A particle in a nonomino

· A · · ·
· B C D ·
E F G H I

A to I are unit squares. Bound the lowest eigenvalue λ of the continuum −∇² in the lettered region, with ψ = 0 on its walls. How much does λ rise when one square is removed?

Bounds, including those on each rise, are rounded outwards (lower ones down, upper ones up). Gaps and rises come from the printed bounds.

Enlarging the region lowers λ, so the enclosing 5×3 box gives λ ≥ π²(1/25 + 1/9) ≥ 1.491. Rounding it into a disc of the same area 9 also lowers it (Faber–Krahn), so λ ≥ 2.4048²π/9 ≥ 2.018. Along a wall-to-wall chord of length ℓ, the kinetic energy is at least π²/ℓ² per unit probability. Summed over the axis-parallel chords through a point, 1/ℓ² is 1/25 + 1/9 = 34/225 in F; 1/9 + 1/9 = 2/9 in B; 1/25 + 1/4 = 29/100 in G and H; 1/9 + 1/4 = 13/36 in C and D; 1/25 + 1 = 26/25 in E and I; 1/9 + 1 = 10/9 in A. So λ ≥ 34π²/225 ≥ 1.491.

The inscribed 3×2 rectangle BCDFGH gives λ ≤ 13π²/36 ≤ 3.565. A better trial state mixes the normalized ground states of three rectangles, each extended by zero: u₁ on BCDFGH (3×2, level 3.565), u₂ on EFGHI (5×1, level 10.27) and u₃ on ABF (1×3, level 10.97). Where they overlap, (∫uᵢuⱼ, ∫∇uᵢ·∇uⱼ) is (0.543, 1.56) for u₁u₂; (0.290, 0.637) for u₁u₃; (0.163, 0.244) for u₂u₃. These are rounded to the safe side, and ψ = 50u₁ + 3u₂ + 3u₃ has ∫ψ² ≥ 2770.834 and ∫|∇ψ|² ≤ 9767.152, so λ ≤ 3.525.

Hersch's method gives each shared edge its own number p, and adds p∫ψ² over that edge to the energy on one side and −p∫ψ² on the other, which changes nothing in total. Each square then separates into intervals with these Robin coefficients at their ends (∞ at walls), and λ is at least the lowest square's level. The table gives each interval's two coefficients and its ground state, with rounded constants and coordinates measured within the square, and adds up the exact levels, each rounded down.

square | x ends: ground state | y ends: ground state | level ≥
A | (∞, ∞): sin(πx) | (−2.6, ∞): sinh(2.57(1−y)) | 9.86 − 6.61 = 3.25
B | (∞, −0.16): sin(1.46x) | (−0.14, 2.6): sin(1.05(1−y) + 0.39) | 2.13 + 1.11 = 3.24
C | (0.16, 0.53): cos(0.790x − 0.20) | (0.08, ∞): sin(1.62(1−y)) | 0.62 + 2.62 = 3.24
D | (−0.53, ∞): sin(1.13(1−x)) | (−0.24, ∞): sin(1.40(1−y)) | 1.28 + 1.96 = 3.24
E | (∞, −2.6): sinh(2.57x) | (∞, ∞): sin(πy) | −6.61 + 9.86 = 3.25
F | (2.6, −0.47): sin(0.723x + 0.27) | (∞, 0.14): sin(1.66y) | 0.52 + 2.73 = 3.25
G | (0.47, 0.57): cos(0.977x − 0.45) | (∞, −0.08): sin(1.52y) | 0.95 + 2.30 = 3.25
H | (−0.57, 2.6): sin(0.569(1−x) + 0.22) | (∞, 0.24): sin(1.71y) | 0.32 + 2.92 = 3.24
I | (−2.6, ∞): sinh(2.57(1−x)) | (∞, ∞): sin(πy) | −6.61 + 9.86 = 3.25

Hence λ ≥ 3.24, set by B, C, D and H. Subdividing tightens this. Each row below uses the optimal p on its grid for the lower bound, and Rayleigh–Ritz with piecewise biquadratic functions for the upper one. Graded parts grow as 1:3:5:… from both ends.

parts per side | numbers p | functions | lower | upper | gap/upper | time
1 | 10 | 21 | 3.25 | 3.42 | 5.0% | 6 ms
2 equal | 56 | 113 | 3.293 | 3.375 | 2.4% | 20 ms
4 equal | 256 | 513 | 3.327 | 3.366 | 1.2% | 30 ms
8 equal | 1088 | 2177 | 3.345 | 3.363 | 0.54% | 0.1 s
8 graded | 1088 | 2177 | 3.3534 | 3.3615 | 0.24% | 0.1 s
16 graded | 4480 | 8961 | 3.3588 | 3.3612 | 0.071% | 0.6 s

The certificate's 3.24 closes 91% of the gap between Faber–Krahn's 2.018 and the upper bound 3.3612.

Removing a square can only raise λ. The same method encloses the new level, here for six of the squares, favouring the well-occupied ones, beside the (uncertified) probability that each held before. Rises are measured from [3.3588, 3.3612].

removed | probability | lower | upper | rise
B, which cuts off A | 12% | 4.493 | 4.502 | 33% to 35%
C | 28% | 7.800 | 7.833 | 132% to 134%
D | 9.0% | 4.308 | 4.320 | 28% to 29%
E | 0.2% | 3.421 | 3.424 | 1.7% to 2.0%
F, which cuts off E | 12% | 4.481 | 4.490 | 33% to 34%
G | 28% | 7.614 | 7.656 | 126% to 128%